Three proposed lower bounds for three attracting masses, 3, 3 and 7

In the 3D continuum (ħ = 1), three particles with masses 3, 3 and 7 have
H = p₁²/6 + p₂²/6 + p₃²/14 − 5/r₁₂ − 1/r₁₃ − 1/r₂₃.
E is the bottom of the spectrum at zero total momentum, with no exchange symmetry imposed.
Test these claims.
(a) Pair 12 has at least −75/4, and particle 3, with reduced mass 42/13, is bound best when the pair is one point, so E ≥ −75/4 − (42/13)·2²/2.
(b) The local energy of exp(−15r₁₂/2 − 2.1r₁₃ − 2.1r₂₃) is −20.85 − (21/4)·cos θ₁ − (21/4)·cos θ₂ − 0.63·cos θ₃, with θᵢ the angle at i. A triangle's cosines sum to at most 3/2, at 60°, so E ≥ −20.85 − (21/4 + 21/4 + 0.63)/2.
(c) Replace each −g/r by its tangent in r², −3g/(2d) + gr²/(2d³), with g/d³ = 2mᵢmⱼ. All six modes then have frequency √26, so E ≥ 3√26 − 1.5·(450^(1/3) + 42^(1/3) + 42^(1/3)).

Final and intermediate bounds are rounded outwards (lower ones down, upper ones up) unless marked otherwise, with their coefficients rounded in the safe direction. Gaps come from the printed bounds.

1. A trial state. Any state's mean energy bounds E from above. Put r₁₂ = x + y, r₁₃ = x + z, r₂₃ = y + z, with volume r₁₂r₁₃r₂₃ dx dy dz. For the weight exp(−αx − βy − γz), let Π = αβγ. In units of 1/Π³, the overlap (the integral of 1) is 2(α + β + γ)(αβ + αγ + βγ) − 4Π, and the integral of 1/r₁₂ is 2α²β² + (α + β + γ)Π. By parts, ψ = e^(−F) has ⟨p²⟩ = ⟨∇²F⟩/2. Take ψ = exp(−5r₁₂/2 − r₁₃ − r₂₃).
ψ² has (α, β, γ) = (7, 7, 4), Π = 196 and overlap 2·18·105 − 4·196 = 2996. 1/r₁₂ gives 2·49² + 3528 = 8330, 1/r₁₃ gives 2·28² + 3528 = 5096 and 1/r₂₃ gives 2·28² + 3528 = 5096.
Then p₁² gives (5/2)·8330 + 5096 = 25921, p₂² gives (5/2)·8330 + 5096 = 25921 and p₃² gives 5096 + 5096 = 10192. The kinetic energy is (1/6)·25921 + (1/6)·25921 + (1/14)·10192 = 28105/3 and the net attraction is 5·8330 + 5096 + 5096 = 51842.
Multiplying the exponents by λ gives ⟨H⟩ ≤ 3.1270λ² − 17.303λ. At λ ≈ 2.767, E ≤ −17.303²/(4·3.1270) ≤ −23.93.

2. A bound that holds. Each of these momenta is conjugate to its pair's separation, and is squared using p₁ + p₂ + p₃ = 0:
k₁₂ = p₁/2 − p₂/2, k₁₂² = p₁²/2 + p₂²/2 − p₃²/4
k₁₃ = p₁/4 − 3p₃/4, k₁₃² = p₁²/4 − 3p₂²/16 + 3p₃²/4
k₂₃ = p₂/4 − 3p₃/4, k₂₃² = −3p₁²/16 + p₂²/4 + 3p₃²/4
The kinetic energy is at least 0.32k₁₂² + 0.1k₁₃² + 0.1k₂₃², term by term:
p₁²: (1/2)·0.32 + (1/4)·0.1 − (3/16)·0.1 ≤ 1/6
p₂²: (1/2)·0.32 − (3/16)·0.1 + (1/4)·0.1 ≤ 1/6
p₃²: −(1/4)·0.32 + (3/4)·0.1 + (3/4)·0.1 ≤ 1/14
As ak² − g/r ≥ −g²/(4a), E ≥ −(25/0.32 + 2/0.1)/4 = −785/32 ≥ −24.54.

3. The claims.
(a) comes to −25.22 (rounded down), and is sound. In Jacobi coordinates the kinetic energy has no cross term, and at fixed r₁₂ the outer part can be shared as 1 : 1 between two atoms.
(b) comes to −26.41 (rounded up). That's true, as E ≥ −24.54, but the argument fails. With unequal weights the equilateral triangle isn't the worst: the cosine terms reach 21/4 + 21/4 − 0.63 = 9.87, not 5.565.
(c) comes to −6.63 (rounded down), and is false: the trial state lies at least 17.3 below it. −1/r is concave in r², so its tangents lie above it, and the number is an upper bound.

Result: −24.54 ≤ E ≤ −23.93. Relative to the trial state's total binding, 23.93, the gaps are 2.5% (shared kinetic energy) and 5.4% (claim (a)).